Boundary terms in a cluster bound for the Hubbard model on a chain with hexagons and four sites per cell at n = 1

Spin-½ electrons move on an infinite one-dimensional lattice with sites A, B, C and D in each cell. Each cell's bonds, with the far end's cell offset in brackets, are of four types:
  α: A–C, B–A(1)
  β: A–D
  γ: B–C
  δ: D–D(1)
Coordination numbers are 3 for A and D, and 2 for B and C.

  H = −Σ_bonds t T_ij + Σ_sites (U/2) q_i²,

with T_ij = Σ_σ (c†_iσ c_jσ + h.c.) and q_i = n_i − 1. Here t = 1 and U = 12. There is n = 1 electron per site, and e is the ground-state energy per site.

Take the cluster B0 C0 D0 A1 C1 D1, with sites numbered 1 to 6 in that order. Sites are named by position, so B1 is site B of cell 1. Which equalities between the means of equivalent operators raise its lower bound on e most, starting from equal weights?

Bounds are rounded outwards (lower ones down, upper ones up). Gaps and percentages come from the printed numbers.

Averaging a ground state over the lattice's symmetries keeps its energy and gives equivalent terms equal means. The equivalent sites are B ~ C. So if a cluster operator h has the same total coefficient, for each type of term, as one cell of H, then 4e = ⟨h⟩, which is at least the lowest level λ of h over all sectors of particle number and Sᶻ. Particle–hole symmetry makes a chemical potential unnecessary. A cluster's means refer to the lowest state of h, or to a mixture if there are several. The cluster has the bonds α 14 45, β 46, γ 12, δ 36. Equal weights give
  h = −(T_12 + T_14 + T_36 + T_45 + T_46) + 6 q_4² + 4(q_1² + q_2² + q_5²) + 3(q_3² + q_6²),
and e ≥ −0.4375. The largest sector has 400 states. Some of the means that should agree are (uncertified)
  q_1² 0.067, q_2² 0.051, q_5² 0.036;
  q_3² 0.081, q_6² 0.099;
  T_14 0.346, T_45 0.685.

Upper bounds come from trial states. Uncorrelated sites, filled at random so as to minimize just the on-site terms, have energy 0. A Hartree–Fock state in a doubled cell (local spins up to 0.49, hardly any net spin) gives e ≤ −0.2060. Matrix-product states of bond dimension 16, 40 and 100 give e ≤ −0.2538, −0.2622 and −0.2632. A gap is the distance from a lower bound to −0.2632, relative to the energy 0.2632 gained over the uncorrelated sites.

If operators F and G are equivalent in the lattice, a multiple of F − G may be added to h, and the best one forces ⟨F⟩ = ⟨G⟩. We write S_i for the spin at i, X_ij = Σ_σ (c†_iσ c_jσ + h.c.)(n_i,−σ − ½) and Y_ij = Σ_σ (c†_iσ c_jσ + h.c.)(n_i,−σ − n_j,−σ)². For the five types of operator whose means disagree most, among simple ones on up to three orbitals, imposing just the most violated relation gives
  S_1·S_4 − S_4·S_5, with mean 0.435: e ≥ −0.4219;
  Y_45 − Y_14, with mean 0.352: e ≥ −0.4287;
  T_45 − T_14, with mean 0.339: e ≥ −0.4293;
  S_5·S_6 − S_1·S_6, with mean 0.089: e ≥ −0.4343;
  X_65 − X_32, with mean 0.040: e ≥ −0.4351.
Each step below makes such trials and keeps the best, reoptimizing all coefficients. An arrow is a translation, and ~ another symmetry.
step | F | G | their sites | ⟨F⟩, ⟨G⟩ before | both after | lower bound | its rise as a share of the starting gap
1 | S_1·S_4 | S_4·S_5 | B0 A1 ~ A1 C1 | −0.183, −0.618 | −0.433 | −0.4219 | 9.0%
2 | q_1² | q_5² | B0 ~ C1 | 0.066, 0.029 | 0.046 | −0.4123 | 5.5%
3 | T_45 | T_14 | A1 C1 ~ B0 A1 | 0.681, 0.456 | 0.552 | −0.3962 | 9.2%
4 | q_1² T_36 | q_2² T_36 | B0 D0 D1 ~ C0 D0 D1 | 0.050, 0.022 | 0.033 | −0.3882 | 4.6%
5 | q_6² T_45 | q_6² T_14 | D1 A1 C1 ~ D1 B0 A1 | 0.057, 0.028 | 0.038 | −0.3864 | 1.0%
6 | X_65 | X_32 | D1 C1 → D0 C0 | 0.035, −0.001 | 0.013 | −0.3850 | 0.8%
7 | S_5·S_6 | S_2·S_3 | C1 D1 → C0 D0 | 0.116, 0.083 | 0.093 | −0.3836 | 0.8%
8 | q_6² | q_3² | D1 → D0 | 0.094, 0.079 | 0.090 | −0.3782 | 3.1%
9 | q_5² | q_2² | C1 → C0 | 0.045, 0.031 | 0.043 | −0.3712 | 4.0%

At step 2 the largest mismatch, 0.053 between S_3·S_16 and S_6·S_23 (with S_ij = ½ c†_i σ c_j + h.c. (σ being the Pauli matrices)), would have gained 0.0011, against 0.0096 for the one kept. Steps 1, 4, 5, 6 and 7 bring in operators that h did not contain. Rounded to three decimals, the final certificate adds to h
  0.004(S_1·S_4 − S_4·S_5) + 7.415(q_1² − q_5²) + 0.491(T_45 − T_14) + 0.077(q_1² T_36 − q_2² T_36) + 0.115(q_6² T_45 − q_6² T_14) − 0.03(X_65 − X_32) + 0.273(S_5·S_6 − S_2·S_3) + 2.747(q_6² − q_3²) + 3.726(q_5² − q_2²).
With 0, 1, 2, … electrons the lowest levels are about 24.00, 12.05, 5.03, −0.15, −0.87, −1.22, −1.485, −1.22, −0.87, −0.15, 5.03, 12.05, 24.00. The proved minimum gives e ≥ −1.4846/4 ≥ −0.3712.

Optimizing the weights of H's terms imposes 4 relations and gives −0.3724. Whole families, with P_ij = c†_i↑ c†_i↓ c_j↓ c_j↑ + h.c. and R_kij = c†_k↑ c†_k↓ (c_i↓ c_j↑ + c_j↓ c_i↑) + h.c., add to that:
family | more relations | lower bound | share of that gap closed
+ X_ij | 5 | −0.3687 | 3.4%
+ q_k² S_i·S_j | 11 | −0.3701 | 2.1%
+ S_i·S_j | 4 | −0.3704 | 1.8%
+ S_k·S_ij | 4 | −0.3705 | 1.7%
+ q_k² T_ij | 7 | −0.3716 | 0.7%
+ Y_ij | 2 | −0.3717 | 0.6%
+ q_i² q_j² | 4 | −0.3720 | 0.4%
+ P_ij | 4 | −0.3720 | 0.4%
+ q_i q_j | 4 | −0.3721 | 0.3%
+ R_kij | 4 | −0.3723 | 0.1%
+ q_k T_ij | 4 | −0.3723 | 0.1%
+ the families on up to two orbitals together | 24 | −0.3660 | 5.9%
+ the families on up to three orbitals together | 54 | −0.3645 | 7.2%
The first eight families' largest mismatches at the optimized weights are X_16 0.006 against X_56 −0.022; q_3² S_2·S_6 0.001 against q_6² S_1·S_3 −0.004; S_5·S_6 0.097 against S_2·S_3 0.064; S_4·S_16 −0.033 against S_4·S_56 −0.079; q_5² T_46 0.023 against q_1² T_46 0.013; Y_14 0.464 against Y_45 0.457; q_2² q_3² 0.006 against q_1² q_6² 0.004; P_16 −0.0002 against P_23 −0.002.
The family T_ij, with one relation, gains next to nothing alone and has no row. The last row took 4 s from a warm start, and the nine chosen relations reach 91% of its gain over their starting point.

The gap 0.1013 of the best bound splits among the terms of H by the difference of their uncertified means:
term | coefficient per site | mean in the bound | in the best trial state | part of the gap
q_i² on A | 1.5 | 0.0521 | 0.0478 | −0.0065
q_i² on B and C | 3 | 0.0421 | 0.0363 | −0.0174
q_i² on D | 1.5 | 0.0917 | 0.0473 | −0.0666
T_ij on α bonds | −0.5 | 0.4970 | 0.3853 | 0.0559
T_ij on β bonds | −0.25 | 0.2370 | 0.4123 | −0.0438
T_ij on γ bonds | −0.25 | 0.5072 | 0.5012 | 0.0015
T_ij on δ bonds | −0.25 | 1.0878 | 0.3746 | 0.1783
These approximate parts add up to 0.1014.

Result: −0.3645 ≤ e ≤ −0.2632, a gap of 38%. The lower bound comes from adding the families on up to three orbitals together, by a separate certificate that is not shown. The best mean-field energy found, −0.2060, is too high by 0.0572 to 0.1585.